The best shape of cluster for the ionic Hubbard model on the square lattice with flux π at n = 1

Spin-½ electrons move on an infinite two-dimensional lattice with sites A, B, C and D in each cell. Each cell's bonds, with the far end's cell offset in brackets, are A–B, A–C, C–D, B–A(1,0), D–C(1,0), C–A(0,1), with t = 1; B–D, D–B(0,1), with t = −1. Each site has four bonds.

  H = −Σ_bonds t T_ij + Σ_sites [(U/2) q_i² + ε q_i],

with T_ij = Σ_σ (c†_iσ c_jσ + h.c.) and q_i = n_i − 1. Here U = 3; ε = −3 on A and D; ε = 3 on B and C. There is n = 1 electron per site, and e is the ground-state energy per site.

Which of these clusters of six sites gives the highest lower bound on e? Sites are named by position, so B10 is site B of cell (1,0).
  (a) A00 B00 C00 A01 B01 A10
  (b) A01 B01 C01 C10 A11 C11
  (c) A00 B00 D00 A01 B01 A10
  (d) A01 B01 C10 A11 B11 C11
  (e) A00 B00 C00 D00 B01 A11
  (f) A00 B00 C00 D00 A01 A10
  (g) A00 B00 C00 D00 B01 C10
  (h) B00 D00 A10 C10 D10 A11
  (i) A00 B00 C00 D00 A01 B01

Bounds are rounded outwards (lower ones down, upper ones up). Gaps come from the printed numbers.

Averaging a ground state over the lattice's symmetries keeps its energy and gives equivalent terms equal means. The equivalent sites are A ~ D and B ~ C. Symmetries may change signs of c, so within a type a hopping on a bond of opposite t counts with a minus sign. So if a cluster operator h has the same total coefficient, for each type of term, as one cell of H − μ Σ q_i, then 4e = ⟨h⟩, which is at least the lowest level λ of h over all sectors of particle number and Sᶻ. Each bound has its own best μ, and a cluster's means refer to a mixture of the lowest states of h with the right density. A cell has eight bonds, so with the sites numbered as listed, equal weights are:
cluster | bonds | shape | weight of a bond | of a site (A, B)
(a) | 12 13 26 34 45 | path | 8/5 | 2/3, 2/3
(b) | 12 13 25 45 56 | tree | 8/5 | 1, 1/2
(c) | 12 23 26 35 45 | tree | 8/5 | 1/2, 1
(d) | 12 24 34 45 46 | tree | 8/5 | 1, 1/2
(e) | 12 13 24 34 45 56 | 4-ring, two dangling sites | 4/3 | 2/3, 2/3
(f) | 12 13 24 26 34 35 | 4-ring, two dangling sites | 4/3 | 1/2, 1
(g) | 12 13 24 34 45 46 | 4-ring, two dangling sites | 4/3 | 1, 1/2
(h) | 12 13 24 34 45 46 | 4-ring, two dangling sites | 4/3 | 1/2, 1
(i) | 12 13 24 34 35 46 56 | two 4-rings | 8/7 | 2/3, 2/3

Upper bounds come from trial states. Uncorrelated sites, filled at random so as to minimize just the on-site terms, have energy −1.5. A Hartree–Fock state with no appreciable local spins and about equal densities on equivalent sites gives e ≤ −2.3864. Separate strips holding 7/8 of the bonds, in matrix-product states of bond dimension 50, give e ≤ −2.2930. A gap is the distance from a lower bound to −2.3864, relative to the energy −1.5 + 2.3864 = 0.8864 gained over the uncorrelated sites.

Each bound is at its best μ. N lists the particle numbers in one optimal mixture, with uncertified probabilities.
cluster | equal weights | optimized weights | gap | N | seconds
(a) | −3.1407 | −2.9775 | 67% | 6 | 0.6
(b) | −2.8074 | −2.6712 | 32% | 4 (0.26), 5 (0.74) | 0.7
(c) | −2.8074 | −2.6712 | 32% | 7 (0.74), 8 (0.26) | 0.6
(d) | −2.7438 | −2.4408 | 6.1% | 4 (0.47), 5 (0.39), 6 (0.14) | 0.5
(e) | −2.9936 | −2.6711 | 32% | 4 (0.021), 5 (0.026), 6 (0.886), 7 (0.066), others (0.001) | 3
(f) | −2.6655 | −2.6621 | 31% | 7 (0.73), 8 (0.27) | 0.5
(g) | −2.6547 | −2.4408 | 6.1% | 4 (0.52), 5 (0.30), 6 (0.18) | 2
(h) | −2.6547 | −2.4408 | 6.1% | 6 (0.18), 7 (0.30), 8 (0.52) | 0.8
(i) | −2.8649 | −2.6598 | 31% | 6 | 0.4

Clusters (d), (g) and (h) tie for best after optimization, while with equal weights (g) and (h) tie for best. More bonds do not settle it: (i) has 7, against 5 in (d). Reweighting helps (e) most, by 0.3225.

The weights of (a), at μ = −0.15, round to
  h = −2.02 T_12 − 2.67 T_13 − 0.68 T_26 − 1.98 T_34 − 0.65 T_45 + 1.91 q_1² + 0.99 q_4² + 0.1 q_6² + 1.02 q_2² + 1.89 q_3² + 0.09 q_5² − 3.96 q_1 − 1.86 q_4 + 0.12 q_6 + 2.14 q_2 + 4.12 q_3 + 0.04 q_5.
With 0, 1, 2, … electrons the lowest levels are about 5.40, −1.80, −6.75, −9.84, −11.73, −11.893, −11.910, −11.73, −11.42, −9.26, −5.90, −0.74, 6.60. The proved minimum gives e ≥ −11.9100/4 = −2.9775.

For (d), at μ = 1.61, h is the sum over rows of the coefficient times the average of the operators.
operators | equal share | mean at equal shares (uncertified) | optimized coefficient, rounded
T_ij, total −8:
  T_12 | 1/5 | 1.23 | 0
  T_24 | 1/5 | 0.71 | −2
  T_34, T_45, T_46 | 3/5 | 0.87 | −6
q_i² on A and D, total 3:
  q_1² | 1/2 | 0.78 | 0
  q_4² | 1/2 | 0.62 | 3
q_i² on B and C, total 3:
  q_2² | 1/4 | 0.72 | 0.75
  q_3², q_5², q_6² | 3/4 | 0.67 | 2.25
q_i on A and D, total −9.22:
  q_1 | 1/2 | 0.77 | 0
  q_4 | 1/2 | 0.54 | −9.22
q_i on B and C, total 2.78:
  q_2 | 1/4 | −0.68 | 0.7
  q_3, q_5, q_6 | 3/4 | −0.64 | 2.08
The levels are about 12.44, −0.98, −9.763, −9.765, −9.765, −9.765, −9.765, −9.758, −8.93, −7.67, −6.44, −3.59, −0.44. The proved minimum gives e ≥ −9.7646/4 ≥ −2.4412. A separate certificate, not shown, has less rounded coefficients, and its own minimum over all particle numbers gives −2.4408. Equal weights let ⟨T_12⟩ exceed ⟨T_24⟩ by 0.52, and the optimum brings both to about 0.74. Site 1 ends up unused.

The gap 0.0544 of (d) splits among the terms of H by the difference of their uncertified means (each T as on the first bond of its type):
term | coefficient per site | mean in the bound | in the best trial state | part of the gap
T_ij | −2 | 0.7400 | 0.6884 | 0.1032
q_i² on A and D | 0.75 | 0.7045 | 0.7549 | 0.0378
q_i² on B and C | 0.75 | 0.6859 | 0.7549 | 0.0518
q_i on A and D | −1.5 | 0.6679 | 0.7140 | −0.0692
q_i on B and C | 1.5 | −0.6679 | −0.7140 | −0.0692

Two shapes can share H, each adding its own λ. Pairing (d) with (h) gives −2.4328, and pairing it with (a), (b), (c), (e), (f), (g) or (i) gains nothing at this precision.

Result: −2.4328 ≤ e ≤ −2.3864, a gap of 5.2%. The lower bound comes from pairing (d) with (h), by a separate certificate that is not shown.

With U tripled, the optimized bounds become (a) −1.4615, (b) −1.2337, (c) −1.2337, (d) −1.0112, (e) −1.2280, (f) −1.1897, (g) −1.0080, (h) −1.0080 and (i) −1.1799, so now (g) and (h) tie for best.